Weighted clusters for a compass-type model on the J₁–J₂–J₃ triangular lattice, K = (1, 1, 0.8)

Spins 1/2 with Pauli matrices σ = (X, Y, Z) sit on the infinite J₁–J₂–J₃ triangular lattice. Its 2D cell has three sites (A1 to A3), and A2(−1,0) is A2 shifted by (−1,0) cells. Each cell's 27 bonds form three symmetry classes:
class 1, K₁ = 1: x-bonds A1–A2, A1–A3, A2–A3; y-bonds A1–A2(−1,0), A1–A3(−1,1), A2–A3(0,1); z-bonds A1–A2(−1,1), A1–A3(0,1), A2–A3(1,0) (first neighbours, making a connected net)
class 2, K₂ = 1: x-bonds A1–A1(0,1), A2–A2(1,−1), A3–A3(1,0); y-bonds A1–A1(1,−1), A2–A2(1,0), A3–A3(0,1); z-bonds A1–A1(1,0), A2–A2(0,1), A3–A3(1,−1) (second neighbours, making separate nets)
class 3, K₃ = 0.8: x-bonds A1–A2(0,1), A1–A3(1,0), A2–A3(1,−1); y-bonds A1–A2(0,−1), A1–A3(−1,0), A2–A3(−1,1); z-bonds A1–A2(−2,1), A1–A3(−1,2), A2–A3(1,1) (third neighbours, making separate nets)
H = Σ K σᵞᵢσᵞⱼ counts each bond once. Here γ is the bond's own axis. Bound the ground-state energy per site, e.

Bounds are rounded outwards (lower ones down, upper ones up). Unless stated otherwise, gaps and percentages come from the printed numbers.

Let k₁, k₂, k₃ be the means of ⟨σᵞσᵞ⟩ over each class. Then e = 3k₁ + 3k₂ + 2.4 k₃. A symmetry that permutes the bonds' axes permutes X, Y and Z with them, by a rotation that includes time reversal if the permutation is odd. A site's half of its bonds splits by axis into anticommuting sums, with norms (2.8, 2.8, 2.8) at A1. Their squares add, so e ≥ −√(2.8² + 2.8² + 2.8²) ≥ −4.8498.

Any state bounds e from above. These repeat a unit along the given cell vectors, perhaps with commuting or disjoint gates on top, so that interval arithmetic can evaluate them on the infinite lattice.
optimized unit | repeated by | e ≤
15 unentangled spins | (2,−3) (1,1) | −1.4042
15 spins with 135 commuting gates exp(−iθSᶻSᶻ), one a bond, in local axes | (2,−3) (1,1) | −1.6298
one 15-site cluster | (2,−3) (1,1) | −1.5735
one 15-site cluster joined by three 4-site and one 3-site gate | (2,−3) (1,1) | −1.6258

For Anderson's cluster bound, spread one cell's total couplings, 9 for k₁, 9 for k₂ and 7.2 for k₃, over the matching terms in a cluster, to make an operator W. Averaged over its symmetry copies, ⟨W⟩ = 3e in the ground state, so e ≥ λ/3 for its lowest eigenvalue λ. The weights can be tuned, and other terms added with weights that cancel over equivalent places, since neither changes that average. These are six of 50 clusters tried with tuned weights, each the best trade-off of bound and simplicity in its size range, except IV, picked as a weaker contrast:
I, a 5-site simplex: A1, A2, A3, A3(1,0), A3(0,1)
II, a 6-site simplex with one of its 30 neighbours: A1, A2, A3, A1(1,0), A3(1,0), A3(0,1), A2(−1,1)
III, a 5-site simplex with four of its 31 neighbours: A1, A2, A3, A2(0,−1), A3(1,0), A1(1,−1), A3(0,1), A1(1,0), A1(0,−1)
IV, a 7-site simplex with three of its 30 neighbours: A1, A2, A3, A1(0,−1), A2(−1,0), A2(0,−1), A1(1,−1), A1(0,1), A1(−1,−1), A1(2,−2)
V, a 6-site simplex with five of its 30 neighbours: A1, A2, A3, A1(0,−1), A2(−1,0), A2(0,−1), A1(1,−1), A3(−1,0), A3(−1,1), A3(0,−1), A1(−1,0)
VI, a 6-site simplex with six of its 30 neighbours: A1, A2, A1(1,0), A2(0,1), A3(1,0), A3(0,1), A1(1,−1), A2(−1,1), A3(1,1), A3, A1(0,1), A2(1,0)

The table has certified lower bounds on e, with the number of free weights in brackets. The gap is from a row's best bound to the best trial state's energy, relative to that energy's magnitude, 1.6298.
cluster | sites | bonds by class | equal weights | tuned weights | added pair terms | added four-site terms | gap | seconds
I | 5 | 6+3+1 | −4.7299 | −2.9137 (7) | −2.8579 (21) | −2.8019 (35) | 72% | 0.1
II | 7 | 11+5+4 | −3.4152 | −2.6936 (17) | −2.6564 (51) | not run | 63% | 0.5
III | 9 | 16+9+6 | −3.0782 | −2.5143 (28) | −2.4494 (90) | not run | 50% | 3
IV | 10 | 12+9+6 | −3.5054 | −2.7086 (6) | −2.5904 (18) | not run | 59% | 1
V | 11 | 21+13+10 | −2.7880 | −2.3567 (41) | −2.2588 (147) | not run | 39% | 23
VI | 12 | 24+15+12 | −2.6239 | −2.2730 (14) | −2.2053 (48) | not run | 35% | 17
On VI, tuned weights close 35% of the gap from −2.6239 and added pair terms 6.8%. The 9 sites of III beat the 10 of IV by 0.141.

Number the sites of VI from 1 to 12. Each row's terms share its weight evenly.
for | terms | equal weight | mean in a ground state of that W | tuned weight
k₁ | 1–2, 3–5, 4–6 | 1.125 | −0.224 | 0.37
k₁ | 1–6, 2–5, 3–4 | 1.125 | −0.529 | 0.53
k₁ | 1–8, 4–9, 5–7 | 1.125 | 0.380 | 2.15
k₁ | 1–10, 4–11, 5–12 | 1.125 | 0.001 | 1.08
k₁ | 2–3, 2–6, 3–6 | 1.125 | −0.007 | 2.21
k₁ | 2–7, 3–9, 6–8 | 1.125 | −0.555 | 0.57
k₁ | 2–10, 3–12, 6–11 | 1.125 | −0.028 | 1.8
k₁ | 7–10, 8–11, 9–12 | 1.125 | −0.409 | 0.29
k₂ | 1–3, 2–4, 5–6 | 1.8 | −0.534 | 2.65
k₂ | 1–7, 4–8, 5–9 | 1.8 | −0.374 | 0.95
k₂ | 1–11, 4–12, 5–10 | 1.8 | −0.471 | 1.11
k₂ | 2–8, 3–7, 6–9 | 1.8 | −0.218 | 2.22
k₂ | 2–12, 3–11, 6–10 | 1.8 | −0.331 | 2.07
k₃ | 1–4, 1–5, 4–5 | 1.8 | −0.256 | 1.74
k₃ | 2–9, 3–8, 6–7 | 1.8 | −0.585 | 2.07
k₃ | 2–11, 3–10, 6–12 | 1.8 | −0.337 | 1.97
k₃ | 7–12, 8–10, 9–11 | 1.8 | −0.409 | 1.42
Equal weights let k₁ be −0.555 on 2–7 but 0.380 on the equivalent 1–8. Tuning gives these two terms the weights 0.19 and 0.72, and both means become −0.187 in a mixture of the tuned W's lowest states. With these rounded weights, interval Cholesky factorization proves W ≥ −6.8202, so e ≥ −2.2734. The table's −2.2730 comes from a separate certificate, with the weights tuned to seven decimals.

That optimum still tells apart operators that the lattice makes equivalent. Added terms equalize the sets (a), (b) and (c) in turn, each the best of up to four tried, using 15 of the 34 further free weights.
set | added terms | mean just before its turn | weight
(a) | Y₁Y₂, Y₃Y₅, Y₄Y₆ | −0.005 | −0.393
(a) | X₁X₆, X₂X₅, X₃X₄ | 0.135 | 0.184
(a) | X₁X₈, X₄X₉, X₅X₇ | 0.367 | 0.177
(a) | Y₁Y₁₀, Y₄Y₁₁, Y₅Y₁₂ | 0.095 | −0.046
(a) | Z₂Z₆, Z₂Z₃, Z₃Z₆ | 0.246 | 0.121
(a) | X₃X₉, X₂X₇, X₆X₈ | 0.053 | −0.215
(a) | Y₂Y₁₀, Y₃Y₁₂, Y₆Y₁₁ | 0.300 | 0.293
(a) | Z₇Z₁₀, Z₈Z₁₁, Z₉Z₁₂ | −0.068 | −0.121
(b) | Y₁Y₃, Y₂Y₄, Y₅Y₆ | −0.058 | 0.496
(b) | X₁X₇, X₅X₉, X₄X₈ | −0.214 | −0.418
(b) | Z₁Z₁₁, Z₄Z₁₂, Z₅Z₁₀ | −0.001 | 0.178
(b) | Z₆Z₉, Z₃Z₇, Z₂Z₈ | −0.135 | −0.188
(b) | X₂X₁₂, X₆X₁₀, X₃X₁₁ | −0.224 | −0.068
(c) | X₁X₃, X₂X₄, X₅X₆ | −0.087 | −0.461
(c) | Z₁Z₇, Z₅Z₉, Z₄Z₈ | 0.016 | 0.252
(c) | Y₁Y₁₁, Y₄Y₁₂, Y₅Y₁₀ | −0.084 | −0.098
(c) | Y₆Y₉, Y₃Y₇, Y₂Y₈ | 0.001 | 0.342
(c) | Z₂Z₁₂, Z₆Z₁₀, Z₃Z₁₁ | −0.064 | −0.035
The 17 earlier weights are now 0.631, 0.626, 2.013, 1.141, 2.2, 0.523, 1.714, 0.152, 2.737, 1.174, 1.19, 2.026, 1.873, 2.102, 2.132, 1.627, 1.339. With this rounding, W ≥ −6.6680, so e ≥ −2.2227, a gain of 0.0507. With unrounded weights, the three steps bring 68%, 15% and 17% of the gain. The table's −2.2053 comes from a separate certificate, with all 48 free weights tuned to seven decimals.

The best lower bound is the table's entry for VI with added pair terms, whose certificate isn't printed. So −2.2053 ≤ e ≤ −1.6298, which is 0.2256 to 0.8011 below the unentangled state's −1.4042.
uncertified mean | optimum of cluster VI | best trial state | difference × coefficient in e
k₁ | −0.1485 | −0.1746 | −0.0783
k₂ | −0.3817 | −0.2453 | 0.4092
k₃ | −0.2560 | −0.1542 | 0.2443
The last column adds up to 0.5752, which differs from cluster VI's gap of 0.5755 owing to rounding.

Retuning cluster V, without added terms, at other values of K₂ gives these bounds, beside its uncertified means:
K₂ | e ≥ | k₁ | k₂ | k₃
0.25 | −1.7421 | −0.28 | −0.17 | −0.33
0.5 | −1.8978 | −0.26 | −0.24 | −0.32
0.75 | −2.1006 | −0.23 | −0.31 | −0.30
1.25 | −2.6598 | −0.18 | −0.43 | −0.21
1.5 | −3.0001 | −0.15 | −0.47 | −0.17
2 | −3.7515 | −0.11 | −0.52 | −0.12
Used as a trial state at another K₂, the original ground state has energy e + (3k₂)(K₂ − 1), which can't be below that row's bound. Since e ≤ −1.6298, K₂ = 2 gives k₂ ≥ (−3.7515 + 1.6298)/3 ≥ −0.708 and K₂ = 0.25 gives k₂ ≤ (−1.7421 + 1.6298)/(−2.25) ≤ 0.050.